Stability against breakup of charges (+2, −1, −1, +1) of masses (5, 5, 1.5, 1)

Four point charges move in continuous three-dimensional space, with H = Σ pᵢ²/2mᵢ + Σᵢ<ⱼ qᵢqⱼ/rᵢⱼ and ħ = 1. Particles 1 to 4 have charges +2, −1, −1, +1 and masses 5, 5, 1.5, 1. E is the bottom of the spectrum, at zero total momentum. Labels such as 12 name groups of particles. Is there a bound state, and by how much?

All bounds are rounded outwards (lower ones down, upper ones up). Percentages come from the printed numbers and, except the first trial function's, are rounded down.

By the HVZ theorem the continuum starts at the lowest breakup into two fragments. A trial energy proves binding only against lower bounds on those. A fragment with no attraction counts as 0, and a pair with attraction −g/r and ν = 1/mᵢ + 1/mⱼ has −g²/(2ν). Triples are bounded below by a verified local energy (Barta) or by their pairs. Upper bounds come from Gaussians or from their own breakups. Rounded outwards:
12: g = 2, ν = 0.4, energy −5
13: g = 2, ν = 13/15, energy [−2.307693, −2.307692]
24: g = 1, ν = 1.2, energy [−0.416667, −0.416666]
34: g = 1, ν = 5/3, energy −0.3
123: [−5.738880, −5.727745], at least 14% below its pair 12
124: [−5.006440, −5.000000], not shown to be below its pair 12
134: [−2.310660, −2.307692], not shown to be below its pair 13
234: [−0.417575, −0.416666], not shown to be below its pair 24

The breakups are:
fragments | their charges | energy
123 + 4 | 0, +1 | [−5.738880, −5.727745]
12 + 34 | +1, 0 | −5.3
124 + 3 | +2, −1 | [−5.006440, −5.000000]
13 + 24 | +1, 0 | [−2.724360, −2.724358]
134 + 2 | +2, −1 | [−2.310660, −2.307692]
234 + 1 | −1, +2 | [−0.417575, −0.416666]
14 + 23 | +3, −2 | 0
The lowest is 123 + 4.

A first trial function is exp(−Σ aᵢⱼrᵢⱼ²), with a₁₂ = 7.0, a₁₃ = 0.45, a₂₄ = 0.0013, a₃₄ = 6.9×10⁻⁴ and the rest zero. Its kinetic energy is (3/2)Σaν ≈ (3/2)(7.0 × 0.4 + 0.45 × 13/15 + 0.0013 × 1.2 + 6.9×10⁻⁴ × 5/3) ≈ 4.79. Each ⟨1/r⟩ is √(8/(πΩ)), where Ω is the pair's resistance in a network of conductances aᵢⱼ: Ω₁₂ = 0.1428, Ω₁₃ = 2.220, Ω₁₄ = 502.8, Ω₂₃ = 2.363, Ω₂₄ = 502.8, Ω₃₄ = 503.5. The potential energy is −2 × 4.223 − 2 × 1.071 + 2 × 0.07117 + 1.038 − 0.07117 − 0.07112 ≈ −9.55. The total, about −4.76, is 17% short of −5.738880.

Sums of such Gaussians, with every aᵢⱼ locally optimized as a random search adds terms, under a growing cap on their widths, give in ball arithmetic the upper bounds U. Margins are relative, and rounded down.
Gaussians | U | margin below −5.738880 | below −5.727745 (no proof) | seconds
1 | −4.7963 | −16.5% | −16.3% | 0.07
3 | −5.5174 | −3.86% | −3.68% | 0.2
8 | −5.6987 | −0.701% | −0.508% | 0.6
20 | −5.726117 | −0.223% | −0.0285% | 1.5
60 | −5.727730 | −0.195% | −2.62×10⁻⁴% | 3.1
200 | −5.727780 | −0.194% | 6.11×10⁻⁴% | 12

The best U is 3.5×10⁻⁵ below the fragments' own upper bound, but two upper bounds prove nothing. Binding stays unproved until 123 + 4 can be shown to lie above −5.727780. A separate splitting of H into triples gives E ≥ −5.772, so the binding energy is at most 0.0443.

In the last trial state (⟨1/r⟩ is rounded so as to raise the energy, and ⟨r⟩ is uncertified):
pairs | qᵢqⱼ | ⟨1/r⟩ | ⟨r⟩ | ⟨r⟩ of the pair alone
12 | −2 | 4.9046 | 0.308 | 0.300
13 | −2 | 1.4805 | 1.05 | 0.650
14 | +2 | 0.0066428 | 181 | –
23 | +1 | 1.3149 | 1.08 | –
24 | −1 | 0.0066427 | 181 | 1.80
34 | −1 | 0.0066427 | 181 | 2.50